First hole band in a continuum model of twisted bilayer MoTe₂ at 3.7°, with a 2 meV bias

Take a moiré period of 5.5 nm and a mass of 0.6 mₑ, rounded so that a wave p = (h, j), in reciprocal vectors 60° apart, costs 110|p|² = 110(h² + hj + j²) meV. Summing over g = (1, 0), (−1, 1), (0, −1), and with illustrative couplings, one valley's holes see −30 Σ cos(g·r + 128°) + 1 in layer 1 and −30 Σ cos(g·r − 128°) − 1 in layer 2. Tunnelling out of layer 2 multiplies by −13 Σ exp(iq·r), over q = (−1/3, −1/3), (2/3, −1/3), (−1/3, 2/3). Bloch vector k has p = k + G + K in layer 1 and k + G − K in layer 2, with K = (1/3, 1/3). G is any reciprocal vector. With bands E₁(k) ≤ E₂(k) ≤ …, bound the first one's width W and the gap Δ = min E₂ − max E₁, and test whether the band is topological.

Bounds not marked as approximate are rounded outwards (lower ones down, upper ones up), scaled squared distances up and margins down. Percentages and bounds on W and Δ come from the printed numbers.

The potential is at least −90.2 and the tunnelling at most 39 in norm, so H ≥ 110|p|² − 129.2. Using that on the waves beyond a cutoff, in the Schur complement, gives a lower matrix to set against Ritz's. At Γ and ±K, combine each wave with its turns by 120°, which takes (1, 0) to (−1, 1), and by 240°, weighted by 1, ωᵐ and ω²ᵐ, with ω = exp(2πi/3). H conserves this rotation index m, and the waves with |p|² ≤ 1/3 give these small matrices:

k | m | layer: diagonal entry | size of coupling | lowest level ≤ | with more waves
Γ | 0 | 1: 110/3 + 1 − 30 cos 128° ≈ 56.137; 2: 110/3 − 1 − 30 cos 128° ≈ 54.137 | 26 | 29.12 | [26.61, 26.62]
Γ | 1 | 1: 110/3 + 1 − 30 cos 248° ≈ 48.90; 2: 110/3 − 1 − 30 cos 248° ≈ 46.90 | 13 | 34.87 | [27.52, 27.53]
Γ | 2 | 1: 110/3 + 1 − 30 cos 8° ≈ 7.96; 2: 110/3 − 1 − 30 cos 8° ≈ 5.96 | 13 | −6.07 | [−10.28, −10.27]
K | 0 | 1: 110/3 + 1 − 30 cos 128° ≈ 56.14; 2: −1 | 13√3 | −8.80 | [−20.05, −20.04]
K | 1 | 1: 110/3 + 1 − 30 cos 8° ≈ 7.96 | – | 7.96 | [−2.68, −2.67]
K | 2 | 1: 110/3 + 1 − 30 cos 248° ≈ 48.905 | – | 48.91 | [39.27, 39.28]
−K | 0 | 1: 1; 2: 110/3 − 1 − 30 cos 128° ≈ 54.14 | 13√3 | −7.25 | [−18.31, −18.30]
−K | 1 | 2: 110/3 − 1 − 30 cos 8° ≈ 5.96 | – | 5.96 | [−4.62, −4.61]
−K | 2 | 2: 110/3 − 1 − 30 cos 248° ≈ 46.905 | – | 46.91 | [37.62, 37.63]

In the whole zone |k| ≤ 1/√3, and one lower matrix serves for all levels below 6 if the omitted waves lie higher:

waves | omitted waves at least | upper − lower for E₁ and E₂ at the corners
24 | 110(√(13/3) − 1/√3)² − 129.2 ≈ 120 | up to about 1.8
42 | 110(√(19/3) − 1/√3)² − 129.2 ≈ 284 | up to about 0.053
72 | 110(√(31/3) − 1/√3)² − 129.2 ≈ 636 | up to about 0.00021

The rotations and a mirror with complex conjugation leave 1/6 of the zone, a triangle with corners Γ = (0, 0), K′ = (2/3, −1/3) and K = (1/3, 1/3) (K′ is equivalent to −K). Cut it into cells, and let μ ≤ E₁ be the lower matrix's least eigenvalue. For any point c, μ − 110|k − c|² is concave in k, so its least value at the corners bounds the whole cell. With rounded entries, four triangles give E₁ ≥ −24.38:

corners | μ there | c | 110 × squared distance to c | least difference
Γ, (1/3, −1/6), (1/6, 1/6) | −10.28, −14.14, −15.16 | (0.24, 0.02) | 6.91, 2.88, 1.78 | −17.19
(1/6, 1/6), (1/3, −1/6), K | −15.16, −14.14, −20.05 | (0.33, 0.14) | 2.54, 10.24, 4.19 | −24.38
(1/3, −1/6), (1/2, 0), K | −14.14, −16.43, −20.05 | (0.33, 0.14) | 10.24, 2.72, 4.19 | −24.38
(1/3, −1/6), K′, (1/2, 0) | −14.14, −18.31, −16.43 | (0.58, −0.2) | 5.92, 1.52, 3.35 | −20.06

From above, freeze each cell's lowest state at its centre. Its energy is convex in k, so the corners prove E₁ ≤ −3.64:

corners | frozen state's energy there
Γ, (1/3, −1/6), (1/6, 1/6) | −5.97, −9.93, −10.71
(1/6, 1/6), (1/3, −1/6), K | −14.44, −3.64, −15.33
(1/3, −1/6), (1/2, 0), K | −4.88, −15.66, −14.07
(1/3, −1/6), K′, (1/2, 0) | −12.11, −16.31, −12.81

E₂ is bounded from below like E₁, after adding to the lower matrix a large multiple of the projector on the centre's lowest state, which has rank one. Conversely, E₁ ≤ −20.040 at K, E₁ ≥ −10.278 at Γ and E₂ ≤ −7.407 at about (0.517, −0.034), found by the bisection below, so Δ ≤ 2.871 and W ≥ 9.762. The slack is the distance to that, as a share of it. Now bisect the worst cell repeatedly, each half keeping its parent's bound if that is better. Here the corner values and distances aren't rounded.

triangles, at most | min E₁ ≥ | max E₁ ≤ | min E₂ ≥ | W ≤ | slack | time
4 | −24.29 | −3.64 | −13.00 | 20.65 | 112% | 0.2 s
16 | −20.06 | −10.09 | −7.88 | 9.97 | 2.1% | 0.7 s
64 | −20.058 | −10.277 | −7.409 | 9.781 | 0.19% | 2.2 s

So 9.762 ≤ W ≤ 9.781 and 2.868 ≤ Δ ≤ 2.871 meV. The band is isolated, with Δ/W ≥ 0.29, and has m = 2, 0 and 0 at Γ, K and −K. Up to sign, their sum is the Chern number modulo 3, so it isn't zero.

As the tunnelling varies from its 13 meV, these are the lowest state's m and the least margin by which it lies below the next:

tunnelling | Γ | K | −K
2 | 2, by 3.0 | 0, by 14 | 0, by 10
5 | 2, by 5.9 | 0, by 15 | 0, by 11
12 | 2, by 13 | 0, by 17 | 0, by 13
30 | 2, by 17 | 0, by 26 | 0, by 23